A lower bound worked in full for H₂SiN⁻, (4e, 4o)

The model geometry is planar C2v, with these bond lengths in Å: Si–N 1.60; each Si–H 1.54. Angle: H1–Si–H2 101°. H is the Coulomb Hamiltonian of 4 electrons in the 4 natural orbitals of a ¹A₁ CASSCF/cc-pVDZ solution, with 10 inner orbitals (6 a₁, 1 b₁, 3 b₂) kept full.

Orbitals (C2v labels; main atomic weights):
1 (a₁): σ(Si–N); N 2p 66%, Si 3p 15%
2 (b₁): π(Si–N); Si 3p 51%, N 2p 48%
3 (b₁): π*(Si–N); N 2p 51%, Si 3p 48%
4 (a₁): σ*(Si–N); Si 3s 38%, N 2p 26%, Si 3p 13%

With E_pq = Σ_σ a†_pσ a_qσ, and leaving out the constant energy of the nuclei and inner orbitals, H = Σ h_pq E_pq + ½ Σ (pq|rs)(E_pq E_rs − δ_qr E_ps). The integrals below, rounded to whole millihartrees (mEh), define this finite model, whose lower bounds say nothing about the continuum. Those not related to them by permutation symmetry are zero.
h₁₁ = −1706, h₂₂ = −1309, h₃₃ = −1125, h₄₄ = −1007, h₁₄ = −264, h₂₃ = 303
(11|11) = 581, (22|22) = 395, (33|33) = 437, (44|44) = 502, (11|22) = 432, (11|33) = 441, (11|44) = 516, (22|33) = 403, (22|44) = 409, (33|44) = 429
(12|12) = 36, (13|13) = 16, (14|14) = 133, (23|23) = 134, (24|24) = 33, (34|34) = 38
(11|14) = 124, (11|23) = −117, (12|13) = −5, (12|24) = −11, (12|34) = −32, (13|24) = −19, (13|34) = 2, (14|22) = 61, (14|23) = −106, (14|33) = 88, (14|44) = 101, (22|23) = −82, (23|33) = −106, (23|44) = −82, (24|34) = 13

Enclose its lowest singlet energy E by a trial state and a certificate short enough to check.

Energy bounds are rounded outwards (lower ones down, upper ones up), and floors on eigenvalues and the certificate's constant are rounded down. Gaps come from the printed energies.

The determinant Φ with occupations |2200⟩ has E₀ = 2h₁₁ + 2h₂₂ + (11|11) + (22|22) + 4(11|22) − 2(12|12) = −3398. These orthogonal functions have its spin:
E₃₂²Φ/2, with coupling to Φ (23|23) = 134, lies −2h₂₂ + 2h₃₃ − (22|22) + (33|33) − 4(11|22) + 4(11|33) + 2(12|12) − 2(13|13) = 486 above it
E₃₂E₄₁Φ, with squared norm 4 and coupling to Φ −2(13|24) + 4(14|23) = −386
E₄₁²Φ/2, with coupling to Φ (14|14) = 133
E₃₁²E₄₂²Φ/4, with coupling to Φ 0
On Φ and these, H − E₀ has the lower triangle [0; 134, 486; −386, −360, 4346; 133, 0, −360, 1233; 0, 133, −386, 134, 1713]. The coefficients 1, −0.21, 0.06, −0.09, 0.04 give E ≤ −3398 − 68.8257/1.0682 ≤ −3462.43. Full CI, which is numerically exact, gives E ≤ −3466.735, so the correlation energy E₀ − E is 68.735 mEh.

On 4 electrons, H is a sum over pairs of K = (h + h′)/3 + v, where h and h′ act on the pair's two electrons and v is their repulsion. A singlet has on average 3 singlet and 3 triplet pairs. Each costs at least K's lowest eigenvalue for its spin (the D condition). The normalized pair 11 has 2×(−1706)/3 + 581 = −556.3, and 12 has (−1706 − 1309)/3 + 432 ± 36. Here are K's blocks, as rounded lower triangles, each with a floor on its eigenvalues that was proved by exact elimination.
Singlet 11, 14, 22, 23, 33, 44: [−556.3; 50.9, −255.3; 36.0, −15.6, −477.7; −7.1, −51.0, 26.9, −274.3; 16.0, 2.8, 134.0, −7.1, −313.0; 133.0, 18.4, 33.0, 18.4, 38.0, −169.3] ≥ −612.4
Singlet 12, 13, 24, 34: [−537.0; −21.0, −486.7; −38.0, −138.0, −330.0; −125.0, 2.0, 32.0, −243.7] ≥ −606.1
Triplet 12, 13, 24, 34: [−609.0; −11.0, −518.7; 16.0, 74.0, −396.0; 87.0, 2.0, 6.0, −319.7] ≥ −636.5
Triplet 14, 23: [−521.3; −13.0, −542.3] ≥ −548.6
So E ≥ −3×612.4 − 3×636.5 = −3746.7, a gap of 407% of the correlation energy.

Holes give the Q condition. The full shell has the Fock elements F₁₁ = −1706 + 581 + 2×432 − 36 + 2×441 − 16 + 2×516 − 133 = 1468, F₂₂ = −1309 + 395 + 2×432 − 36 + 2×403 − 134 + 2×409 − 33 = 1371, F₃₃ = −1125 + 437 + 2×441 − 16 + 2×403 − 134 + 2×429 − 38 = 1670, F₄₄ = −1007 + 502 + 2×516 − 133 + 2×409 − 33 + 2×429 − 38 = 1999, F₁₄ = 268 and F₂₃ = −291, and the energy tr(h + F) = 1361. Its 4 holes have −F for h and the same repulsion, and form 3 singlet and 3 triplet pairs.
Singlet 11, 14, 22, 23, 33, 44: [−397.7; 49.0, −506.7; 36.0, −15.6, −519.0; −7.1, −51.0, 21.2, −476.7; 16.0, 2.8, 134.0, −12.7, −676.3; 133.0, 16.5, 33.0, 18.4, 38.0, −830.7] ≥ −874.9
Singlet 12, 13, 24, 34: [−478.3; −25.0, −589.0; −39.3, −138.0, −681.3; −125.0, 0.7, 28.0, −756.0] ≥ −806.0
Triplet 12, 13, 24, 34: [−550.3; −15.0, −621.0; 17.3, 74.0, −747.3; 87.0, 3.3, 2.0, −832.0] ≥ −857.3
Triplet 14, 23: [−772.7; −13.0, −744.7] ≥ −777.9
So E ≥ 1361 − 3×874.9 − 3×857.3 = −3835.6, a gap of 537%.

Subtracting squares first does better. Let γ_pq = ⟨E_pq⟩ and Γ_pq,rs = Σ_στ ⟨a†_pσ a†_qτ a_sτ a_rσ⟩ = Γ_qp,sr = Γ_rs,pq in a real state, so that ⟨H⟩ = Σ h_pq γ_pq + ½ Σ (pr|qs) Γ_pq,rs. ‖B‖² is ⟨B†B⟩ summed over any spin components, P†_pq = a†_p↑a†_q↓ + a†_q↑a†_p↓ (one term if p = q), and σ_pq = a†_p σ a_q with Pauli's matrices.
s₁ = ‖E₁₄ − 0.72E₂₃ − 0.29E₃₂ + 0.21E₄₁‖² = 0.0441γ₁₁ + 0.0841γ₂₂ + 0.5184γ₃₃ + γ₄₄ + 1.0441Γ₁₄,₄₁ + 0.6025Γ₂₃,₃₂ + 0.42Γ₁₁,₄₄ − 0.8824Γ₁₂,₄₃ − 1.5618Γ₁₃,₄₂ + 0.4176Γ₂₂,₃₃
s₂ = ‖E₁₂ − 0.62E₄₃ + 0.08E₃₄‖² = γ₂₂ + 0.3844γ₃₃ + 0.0064γ₄₄ + Γ₁₂,₂₁ + 0.3908Γ₃₄,₄₃ − 1.24Γ₁₃,₂₄ + 0.16Γ₁₄,₂₃ − 0.0992Γ₃₃,₄₄
s₃ = ‖P†₁₁ + 0.5P†₁₄ + 0.12P†₄₄ − 0.07P†₂₃‖² = 1.5242 − 1.25γ₁₁ − 0.0049γ₂₂ − 0.0049γ₃₃ − 0.2644γ₄₄ − 1.12γ₁₄ + 0.5Γ₁₁,₁₁ + 0.25Γ₁₄,₁₄ + 0.25Γ₁₄,₄₁ + 0.0049Γ₂₃,₂₃ + 0.0049Γ₂₃,₃₂ + 0.0072Γ₄₄,₄₄ + Γ₁₁,₁₄ − 0.14Γ₁₁,₂₃ + 0.12Γ₁₁,₄₄ − 0.07Γ₁₄,₂₃ − 0.07Γ₁₄,₃₂ + 0.12Γ₁₄,₄₄ − 0.0168Γ₂₃,₄₄
s₄ = ‖P†₁₁ + 0.92P†₂₂ + 0.24P†₃₃ + 0.18P†₄₄‖² = 1.9364 − γ₁₁ − 0.8464γ₂₂ − 0.0576γ₃₃ − 0.0324γ₄₄ + 0.5Γ₁₁,₁₁ + 0.4232Γ₂₂,₂₂ + 0.0288Γ₃₃,₃₃ + 0.0162Γ₄₄,₄₄ + 0.92Γ₁₁,₂₂ + 0.24Γ₁₁,₃₃ + 0.18Γ₁₁,₄₄ + 0.2208Γ₂₂,₃₃ + 0.1656Γ₂₂,₄₄ + 0.0432Γ₃₃,₄₄
s₅ = ‖P†₂₂ + 0.71P†₂₃ − 0.38P†₁₄ + 0.2P†₃₃‖² = 2.337 − 0.1444γ₁₁ − 1.5041γ₂₂ − 0.5441γ₃₃ − 0.1444γ₄₄ − 1.704γ₂₃ + 0.1444Γ₁₄,₁₄ + 0.1444Γ₁₄,₄₁ + 0.5Γ₂₂,₂₂ + 0.5041Γ₂₃,₂₃ + 0.5041Γ₂₃,₃₂ + 0.02Γ₃₃,₃₃ − 0.76Γ₁₄,₂₂ − 0.5396Γ₁₄,₂₃ − 0.5396Γ₁₄,₃₂ − 0.152Γ₁₄,₃₃ + 1.42Γ₂₂,₂₃ + 0.2Γ₂₂,₃₃ + 0.284Γ₂₃,₃₃
s₆ = ‖E₁₃ − 0.48E₂₄‖² = γ₃₃ + 0.2304γ₄₄ + Γ₁₃,₃₁ + 0.2304Γ₂₄,₄₂ − 0.96Γ₁₄,₃₂
s₇ = ‖σ₁₂ − 0.29σ₄₃ + 0.17σ₁₃‖² = 3γ₂₂ + 0.339γ₃₃ + 1.02γ₂₃ − 2Γ₁₂,₁₂ − Γ₁₂,₂₁ − 0.0578Γ₁₃,₁₃ − 0.0289Γ₁₃,₃₁ − 0.1682Γ₃₄,₃₄ − 0.0841Γ₃₄,₄₃ − 0.68Γ₁₂,₁₃ − 0.34Γ₁₂,₃₁ + 0.58Γ₁₃,₂₄ + 0.0986Γ₁₃,₃₄ + 1.16Γ₁₃,₄₂ + 0.1972Γ₁₃,₄₃
s₈ = ‖P†₁₂ − 0.17P†₂₄ − 0.16P†₃₄‖² = 2.109 − γ₁₁ − 1.0289γ₂₂ − 0.0256γ₃₃ − 0.0545γ₄₄ + 0.34γ₁₄ − 0.0544γ₂₃ + Γ₁₂,₁₂ + Γ₁₂,₂₁ + 0.0289Γ₂₄,₂₄ + 0.0289Γ₂₄,₄₂ + 0.0256Γ₃₄,₃₄ + 0.0256Γ₃₄,₄₃ − 0.34Γ₁₂,₂₄ − 0.32Γ₁₂,₃₄ − 0.34Γ₁₂,₄₂ − 0.32Γ₁₂,₄₃ + 0.0544Γ₂₄,₃₄ + 0.0544Γ₂₄,₄₃
s₉ = ‖E₂₃ + 0.76E₁₄ + 0.12E₃₂ − 0.03E₄₁‖² = 0.0009γ₁₁ + 0.0144γ₂₂ + γ₃₃ + 0.5776γ₄₄ + 0.5785Γ₁₄,₄₁ + 1.0144Γ₂₃,₃₂ − 0.0456Γ₁₁,₄₄ + 0.1224Γ₁₂,₄₃ + 1.5128Γ₁₃,₄₂ + 0.24Γ₂₂,₃₃

In ⟨H⟩ − 201s₁ − 55.4s₂ − 96s₃ − 35s₄ − 35s₅ − 63.7s₆ − 24.3s₇ − 49s₈ − 44s₉, these coefficients change:
constant: −1.5242×96 − 1.9364×35 − 2.337×35 − 2.109×49 ≥ −399.24
γ₁₁: −1706 − 0.0441×201 + 1.25×96 + 35 + 0.1444×35 + 49 − 0.0009×44 ≈ −1505.85
γ₂₂: −1309 − 0.0841×201 − 55.4 + 0.0049×96 + 0.8464×35 + 1.5041×35 − 3×24.3 + 1.0289×49 − 0.0144×44 ≈ −1321.68
γ₃₃: −1125 − 0.5184×201 − 0.3844×55.4 + 0.0049×96 + 0.0576×35 + 0.5441×35 − 63.7 − 0.339×24.3 + 0.0256×49 − 44 ≈ −1343.65
γ₄₄: −1007 − 201 − 0.0064×55.4 + 0.2644×96 + 0.0324×35 + 0.1444×35 − 0.2304×63.7 + 0.0545×49 − 0.5776×44 ≈ −1214.2
γ₁₄: −528 + 1.12×96 − 0.34×49 = −437.14
γ₂₃: 606 + 1.704×35 − 1.02×24.3 + 0.0544×49 ≈ 643.52
Γ₁₁,₁₁: 290.5 − 0.5×96 − 0.5×35 = 225
Γ₁₂,₁₂: 432 + 2×24.3 − 49 = 431.6
Γ₁₂,₂₁: 36 − 55.4 + 24.3 − 49 = −44.1
Γ₁₃,₁₃: 441 + 0.0578×24.3 ≈ 442.4
Γ₁₃,₃₁: 16 − 63.7 + 0.0289×24.3 ≈ −47
Γ₁₄,₁₄: 516 − 0.25×96 − 0.1444×35 ≈ 486.95
Γ₁₄,₄₁: 133 − 1.0441×201 − 0.25×96 − 0.1444×35 − 0.5785×44 ≈ −131.37
Γ₂₂,₂₂: 197.5 − 0.4232×35 − 0.5×35 ≈ 165.19
Γ₂₃,₂₃: 403 − 0.0049×96 − 0.5041×35 ≈ 384.89
Γ₂₃,₃₂: 134 − 0.6025×201 − 0.0049×96 − 0.5041×35 − 1.0144×44 = −49.85
Γ₂₄,₂₄: 409 − 0.0289×49 ≈ 407.58
Γ₂₄,₄₂: 33 − 0.2304×63.7 − 0.0289×49 ≈ 16.91
Γ₃₃,₃₃: 218.5 − 0.0288×35 − 0.02×35 ≈ 216.79
Γ₃₄,₃₄: 429 + 0.1682×24.3 − 0.0256×49 ≈ 431.83
Γ₃₄,₄₃: 38 − 0.3908×55.4 + 0.0841×24.3 − 0.0256×49 ≈ 17.14
Γ₄₄,₄₄: 251 − 0.0072×96 − 0.0162×35 ≈ 249.74
Γ₁₁,₁₄: 248 − 96 = 152
Γ₁₁,₂₂: 36 − 0.92×35 = 3.8
Γ₁₁,₂₃: −10 + 0.14×96 = 3.44
Γ₁₁,₃₃: 16 − 0.24×35 = 7.6
Γ₁₁,₄₄: 133 − 0.42×201 − 0.12×96 − 0.18×35 + 0.0456×44 ≈ 32.77
Γ₁₂,₁₃: −234 + 0.68×24.3 ≈ −217.48
Γ₁₂,₂₄: −22 + 0.34×49 = −5.34
Γ₁₂,₃₁: −10 + 0.34×24.3 ≈ −1.74
Γ₁₂,₃₄: −38 + 0.32×49 = −22.32
Γ₁₂,₄₂: 122 + 0.34×49 = 138.66
Γ₁₂,₄₃: −212 + 0.8824×201 + 0.32×49 − 0.1224×44 ≈ −24.34
Γ₁₃,₂₄: −64 + 1.24×55.4 − 0.58×24.3 ≈ −9.4
Γ₁₃,₃₄: 4 − 0.0986×24.3 ≈ 1.6
Γ₁₃,₄₂: −212 + 1.5618×201 − 1.16×24.3 − 1.5128×44 ≈ 7.17
Γ₁₃,₄₃: 176 − 0.1972×24.3 ≈ 171.21
Γ₁₄,₂₂: −22 + 0.76×35 = 4.6
Γ₁₄,₂₃: −64 − 0.16×55.4 + 0.07×96 + 0.5396×35 ≈ −47.26
Γ₁₄,₃₂: −38 + 0.07×96 + 0.5396×35 + 0.96×63.7 ≈ 48.76
Γ₁₄,₃₃: 4 + 0.152×35 = 9.32
Γ₁₄,₄₄: 202 − 0.12×96 = 190.48
Γ₂₂,₂₃: −164 − 1.42×35 = −213.7
Γ₂₂,₃₃: 134 − 0.4176×201 − 0.2208×35 − 0.2×35 − 0.24×44 ≈ 24.77
Γ₂₂,₄₄: 33 − 0.1656×35 ≈ 27.2
Γ₂₃,₃₃: −212 − 0.284×35 = −221.94
Γ₂₃,₄₄: 26 + 0.0168×96 ≈ 27.61
Γ₂₄,₃₄: −164 − 0.0544×49 ≈ −166.67
Γ₂₄,₄₃: 26 − 0.0544×49 ≈ 23.33
Γ₃₃,₄₄: 38 + 0.0992×55.4 − 0.0432×35 ≈ 41.98
Sharing each, unrounded, among its equal moments gives new integrals, and a new K.
Singlet 11, 14, 22, 23, 33, 44: [−553.90; 4.45, −551.11; 3.80, 3.25, −550.75; 2.43, 0.75, 0.57, −553.41; 7.60, 6.59, 24.77, −5.26, −462.18; 32.77, 31.65, 27.20, 19.53, 41.98, −309.99] ≥ −558.57
Singlet 12, 13, 24, 34: [−555.01; −2.35, −554.43; −6.20, −1.11, −420.80; −23.33, 13.55, 35.59, −403.65] ≥ −558.58
Triplet 12, 13, 24, 34: [−466.81; −0.62, −460.43; 0.86, −8.28, −454.62; 1.01, −11.95, 12.25, −437.92] ≥ −466.88
Triplet 14, 23: [−288.37; −48.01, −453.71] ≥ −466.64
So E ≥ −399.24 − 3×558.58 − 3×466.88 = −3475.62, a gap of 13%, and with the short trial state −3475.62 ≤ E ≤ −3462.43.

What each square buys, with the weights optimized afresh each time:
square | E ≥ with those up to it | E ≥ with all but it
s₁ | −3669 | −3633.7
s₂ | −3617.7 | −3487.3
s₃ | −3574.9 | −3519.3
s₄ | −3547.9 | −3533.9
s₅ | −3533.4 | −3502.4
s₆ | −3511.0 | −3492.3
s₇ | −3504.0 | −3506.7
s₈ | −3485.3 | −3501.8
s₉ | −3475.0 | −3485.3

A semidefinite program over all squares of aa, a†a† and a†a (DQG) certifies −3469.28 (a gap of 3.7%, in 0.02 s). Adding T1 and T2′, the sums of two squares of cubic operators whose three-electron terms cancel, gives −3466.889 (a gap of 0.22%, in 0.06 s).